The low levels of LiH₈¹⁰⁺ as a capped square prism

Nuclei 1–4 (charge 1) are at height z = 0.6, 0.7 from the z axis, at azimuths 0°, 90°, 180° and 270°; nuclei 5–8 (charge 1) are at height z = −0.6, 0.7 from the z axis, at azimuths 0°, 90°, 180° and 270°; nucleus 9 (charge 3) is at (0,0,1.6). They are held fixed. An electron in ℝ³, at distances r₁, …, r₉ from them, has H = −½Δ − 1/r₁ − … − 1/r₈ − 3/r₉ in atomic units. Which levels lie below −5.12, and in what order?

Bounds are rounded outwards (lower ones down, upper ones up). Gaps come from the printed bounds, as does the estimate's percentage error, which is rounded down.

The point group C₄v makes the sites within {1–4} and {5–8} equivalent. Its 5 symmetry sectors are named here by a function that belongs to each, about the centroid, (s) being the invariant one and φ the azimuth; (x,y) is 2-fold. The second level of (s) is called 2(s). One s orbital on each of the 9 sites spans 3×(s), 2×(x,y) and 2×(x²−y²), and the 27 p orbitals span 5×(s), 7×(x,y), 2×(xy), 4×(x²−y²) and 2×(sin 4φ).

Charge 3 alone has shells at −9/2, −9/8 and −1/2, and the others add −5.01 at its site. First-order perturbation theory within each shell is uncertified, and its states needn't resemble the true ones. Matched to each sector's levels by rank, it puts 1(s) near −9.499, 2(s) near −6.730, 1(x,y) near −5.038, 3(s) near −4.045 and 2(x,y) near −3.194.

By Birman–Schwinger, the levels below −(3.2)²/2 are as many as the eigenvalues above 3.2 of Σ ZᵢPᵢₙ/n, where Zᵢ is site i's charge and Pᵢₙ projects on its shell n of Sturmians (hydrogen orbitals with exponent 3.2) in the inner product of −½Δ + 5.12. Past shell N, replacing 1/n by 0 can only lower that count, and by 1/(N+1) only raise it. The larger count is finite once 11/(N+1) < 3.2, from N = 3 on. Interval arithmetic gives these numbers of levels in each sector, and of states in all:
N | (s) | (x,y) | others | states | time
2 | ≥1 | ≥0 | ≥0 | ≥1 | 8 ms
3 | 2–7 | 0–3 | 0–3 | 2–16 | 20 ms
4 | 2–4 | 1–2 | 0–1 | 4–9 | 30 ms
6 | 3 | 2 | 0 | 7 | 80 ms
So exactly 7 states, not counting spin, lie below −5.12.

Moving the exponent from 3.2 until a count changes encloses each level E.
level | N=4 (0.1 s) | N=6 (0.2 s) | N=10 (1.4 s) | functions | last gap/(−E)
1(s) | [−11.3, −8.6] | [−10.23, −9.42] | [−9.94, −9.73] | 519 | 2%
2(s) | [−8.72, −7.02] | [−8.49, −7.97] | [−8.37, −8.25] | 519 | 1%
3(s) | [−7.18, −5.02] | [−6.85, −6.35] | [−6.734, −6.647] | 519 | 1%
1(x,y) | [−6.94, −5.94] | [−6.808, −6.708] | [−6.790, −6.777] | 865 | 0.2%
2(x,y) | [−5.79, −3.82] | [−5.44, −5.16] | [−5.392, −5.369] | 865 | 0.4%
Of 6 pairs of levels in different sectors, these columns order 4, 5 and 6. N = 10 proves 1(s) < 2(s) < 1(x,y) < 3(s) < 2(x,y).

The first excitation, to 2(s), costs between 1.36 and 1.69. Among the pairs of levels in different sectors that the first-order estimate orders, these bounds confirm 6 and reverse none. The estimate −3.194 for 2(x,y) is at least 40% too high.

With all lengths times 0.5, N = 10 gives 1(s) in [−16.034, −16.002], 2(s) in [−12.269, −12.214], 1(x,y) in [−9.8560, −9.8496], 3(s) in [−8.052, −8.008] and 2(x,y) in [−6.580, −6.568]. So these levels have the same order at both sizes.